Dicke model of 10 + 20 qubits

Qubits with Pauli matrices X, Y, Z form groups of N = 10 and 20, and Σₛ sums over group s. They couple to an untruncated mode through q = a + a† and yₛ = ΣₛXᵢ/√Nₛ. In units of a's quantum,
H = a†a + 0.125Σ₁Zᵢ + 0.5Σ₂Zᵢ + 0.25qy₁ + 0.3qy₂.
Enclose the ground energy E over all spin sectors, and ⟨q²⟩.

Bounds are rounded outwards (lower ones down, upper ones up), and product states' energies are rounded up. Gaps come from the printed numbers.

With |A|² = A†A, a†a = |a − a†|²/4 + q²/4 − 1/2, so the commuting coordinates x = (q, y₁, y₂) have the potential xᵀKx/4, with K = [1, 0.5, 0.6; 0.5, 0, 0; 0.6, 0, 0]. The qubits' splittings are Δ = 0.25, 1. If each group were an oscillator (Holstein–Primakoff), the squared frequencies would be the eigenvalues of diag(1, 0.25, 1)(K + diag(0, 0.25, 1)), so z³ − 2.0625z² + 0.7025z + 0.0225 = 0 and z ≈ −0.0294, 0.472, 1.62. A negative root means that ⟨X⟩ = 0 is unstable at large N, so there is no estimate. A product state with ⟨X⟩ = 0.759, 0.24, and each mode in its best Gaussian state, gives E ≤ −11.3717. Ritz's method on 5456 permutation-symmetric states about ⟨X⟩ = 0 gives E ≤ −11.4685, a gain of C ≈ 0.0968.

From below, subtract |A|²/4 for one operator A on each mode and each qubit, as if the ground state were a Gaussian in x.
For a: A = (a − a†) + 0.932q + 0.555y₁ + 0.33y₂. Its commutator leaves (0.932 − 1)/2 = −0.034.
For a qubit of group 1: A = −icY + 0.622(X − y₁/√10) + (0.177q + 0.217y₁ − 0.059y₂)/√10. Its own X has the weight 0.622 + (0.217 − 0.622)/10 = 0.5815, so c = 0.25/0.5815 ≈ 0.42992 makes the commutator supply 0.125Z. In the sum over the group, Σ(X − y/√N)² = N − y² and its cross terms cancel, so the group costs 10(c² + 0.622²)/4 ≤ 1.4293.
For a qubit of group 2: A = −icY + 1.018(X − y₂/√20) + (0.315q − 0.177y₁ + 0.961y₂)/√20. Its own X has the weight 1.018 + (0.961 − 1.018)/20 = 1.01515, so c = 1/1.01515 ≈ 0.985076, and the cost is 20(c² + 1.018²)/4 ≤ 10.0335.
Let W's rows be the linear forms in x that end each A. What is left of K is
K + diag(0, 0.622², 1.018²) − WᵀW = [0.000822, 0.000086, 0.000168; 0.000086, 0.000441, −0.00025; 0.000168, −0.00025, 0.000422].
That is positive semidefinite, with the nonzero pivots 8.2e-4, 4.3e-4, 2.2e-4, so E ≥ −0.034 − 1.4293 − 10.0335 = −11.4968.

With more digits, and with parts of W left out:
restriction | lower bound | gap/C | time
no x in the mode's A (adiabatic) | −11.872 | 4.2 | 10 ms
W diagonal | −12.262 | 8.2 | 10 ms
no q in the qubits' A | −11.551 | 0.85 | 10 ms
no y in the mode's A | −11.809 | 3.5 | 20 ms
no restriction | −11.4958 | 0.28 | 10 ms

Re-optimized squares give H + 0.05q² ≥ −11.3481 and H − 0.05q² ≥ −11.8263. Subtracting E ≤ −11.4685 and dividing shows 2.408 ≤ ⟨q²⟩ ≤ 7.156 in the ground state, where a's vacuum has 1.

With one thing changed, and C taken afresh in each row:
change | product state's ⟨X⟩ | its energy | oscillator estimate | E | gap/C
mode–qubit couplings × 0.25 | 0, 0 | −11.2500000 | −11.2560786 | [−11.2560727, −11.2560714] | 2.1e-4
× 0.5 | 0, 0 | −11.250000 | −11.276372 | [−11.276216, −11.276195] | 8.0e-4
× 0.75 | 0, 0 | −11.25000 | −11.32302 | [−11.32057, −11.32010] | 0.0067
× 1.5 | 0.98, 0.726 | −14.006 | unstable | [−14.105, −14.053] | 1.1
× 2 | 0.995, 0.907 | −20.391 | unstable | [−20.464, −20.412] | 2.5
each N × 4 | 0.759, 0.24 | −45.486 | unstable | [−45.609, −45.565] | 0.56
each N × 20 | 0.759, 0.24 | −227.434 | unstable | [−227.557, −227.512] | 0.58